The third heavy-hole miniband of a Ge/SiGe superlattice with eight layers in 21.1 nm

At zero in-plane momentum, a heavy hole's envelope u(z) has H = −(d/dz) p (d/dz) + V, with p = (38.1/m) meV nm² for a relative mass m. These model layers repeat without end:

layer | material | d (nm) | V (meV) | m
1 | Si0.3Ge0.7 | 0.8 | 210 | 0.22
2 | Ge | 6 | 0 | 0.2
3 | Si0.15Ge0.85 | 1.5 | 100 | 0.21
4 | Si0.3Ge0.7 | 0.5 | 210 | 0.22
5 | Ge | 5 | 0 | 0.2
6 | Si0.15Ge0.85 | 1.5 | 100 | 0.21
7 | Si0.3Ge0.7 | 0.8 | 210 | 0.22
8 | Ge | 5 | 0 | 0.2

Enclose miniband 3 for all Bloch vectors, in meV.

All bounds are rounded outwards (lower ones down, upper ones up). Widths, gaps and percentages come from the printed bounds.

A free (Neumann) cut lets u jump, so it can only lower the levels. A hard (Dirichlet) one forces u = 0, and can only raise them. Neither leaves any dependence on the Bloch vector. Cutting all eight interfaces leaves boxes with levels V + p(jπ/d)², from j = 0 if free and j = 1 if hard. Here p ≈ 173.18, 190.5, 181.4, 173.18, 190.5, 181.4, 173.18, 190.5 and pπ²/d² ≈ 2671, 52.2, 796, 6837, 75.2, 796, 2671, 75.2. Rounded outwards, the free levels start 0, 0, 0, 52 and the hard ones 53, 76, 76, 209.

Cutting through the middles of layers 1, 4 and 7 leaves three wells.

between layers | lowest free levels ≥ | lowest hard levels ≤
1 and 4 | 19.5, 80.2 | 32.2, 126.5
4 and 7 | 21.3, 97.9 | 43.8, 169.3
7 and 1 | 21.4, 104.5 | 55.4, 221.8

Sorted, these put miniband 3 in [21.4, 55.4] and miniband 4 above 80.2, which proves a gap between them.

Each level is certified by a count. A layer's solution with end values u and w gives ⟨H − E⟩ = a(u² + w²) − 2buw, where q = √(|E − V|/p), a = pq cot qd and b = pq/sin qd (hyperbolic if E < V). Adding these forms gives an exact Schur complement, a cyclic matrix in which neighbouring interfaces couple by −b (the last by +b if u is antiperiodic). So the levels below E number Σ ⌊qd/π⌋, over layers with E > V, plus that matrix's negative pivots (Wittrick–Williams).

By Floquet theory the bottom of miniband 3 is the third periodic level. At E = 38.1, with p and q unrounded in the later columns:

layer | E − V | q | qd | a | b
1 | −171.9 | 0.9963 | 0.797 | 260.49 | 195.15
2 | 38.1 | 0.4472 | 2.683 | −172.69 | 192.56
3 | −61.9 | 0.5841 | 0.876 | 150.43 | 106.76
4 | −171.9 | 0.9963 | 0.498 | 374.55 | 332.44
5 | 38.1 | 0.4472 | 2.236 | −66.84 | 108.29
6 | −61.9 | 0.5841 | 0.876 | 150.43 | 106.76
7 | −171.9 | 0.9963 | 0.797 | 260.49 | 195.15
8 | 38.1 | 0.4472 | 2.236 | −66.84 | 108.29

From the interface before layer 1, the diagonal is 193.65, 87.80, −22.26, 524.98, 307.71, 83.59, 410.92, 193.65 and the corner entry −108.29. These rounded entries have pivots 194, −109, 318, 489, 81.8, −59.8, 602, 1.2, of the same signs as the exact ones, so the count is 0 + 2 = 2 and the bottom is above 38.1.

The top of miniband 3 is the third antiperiodic level. At E = 42:

layer | E − V | q | qd | a | b
1 | −168 | 0.9849 | 0.788 | 259.53 | 195.60
2 | 42 | 0.4695 | 2.817 | −266.06 | 280.70
3 | −58 | 0.5654 | 0.848 | 148.65 | 107.58
4 | −168 | 0.9849 | 0.492 | 373.92 | 332.75
5 | 42 | 0.4695 | 2.348 | −87.95 | 125.44
6 | −58 | 0.5654 | 0.848 | 148.65 | 107.58
7 | −168 | 0.9849 | 0.788 | 259.53 | 195.60
8 | 42 | 0.4695 | 2.348 | −87.95 | 125.44

From the interface before layer 1, the diagonal is 171.58, −6.53, −117.41, 522.57, 285.97, 60.70, 408.18, 171.58 and the corner entry 125.44. These rounded entries have pivots 172, −230, 226, 471, 51.1, −247, 455, −3.3, of the same signs as the exact ones, so the count is 0 + 3 = 3 and the top is below 42.

Bisecting on the same count gives the levels for each choice of cut:

cut at | bottom ≥ | top ≤ | excess over the last row's width | time
every interface | 0 | 76 | 1916% | –
every barrier | 21.4 | 55.4 | 802% | 0.5 s
middle of layer 1 only | 34.0 | 45.5 | 205% | 0.1 s on average
middle of layer 2 only | 33.9 | 86.4 | 1293% | –
middle of layer 3 only | 37.59 | 42.24 | 23% | –
middle of layer 4 only | 38.15 | 44.35 | 64% | –
middle of layer 5 only | 34.7 | 89.9 | 1364% | –
middle of layer 6 only | 37.48 | 42.49 | 33% | –
middle of layer 7 only | 34.3 | 45.8 | 205% | –
middle of layer 8 only | 37.9 | 88.0 | 1229% | –
no cut | 38.15 | 41.92 | – | 0.1 s

The free cut in layer 1 loses about 4.2 at the bottom. Adding γu² just after it and subtracting γu² just before it changes nothing in the uncut crystal, but makes the bound 36.86 at γ = −110, 38.15 at γ = −210 and 36.37 at γ = −430 meV nm. These γ are chosen from the uncut crystal's edge state, as about half, once and twice its p(du/dz)/u ≈ −213 there.

With no cut, the bottom is also at most 38.16 and the top at least 41.91, so the width lies in [3.75, 3.77]. Miniband 2 ends in [33.52, 33.53], so the gap below lies in [4.62, 4.64]. Miniband 4 starts in [90.00, 90.01], so the gap above lies in [48.08, 48.10].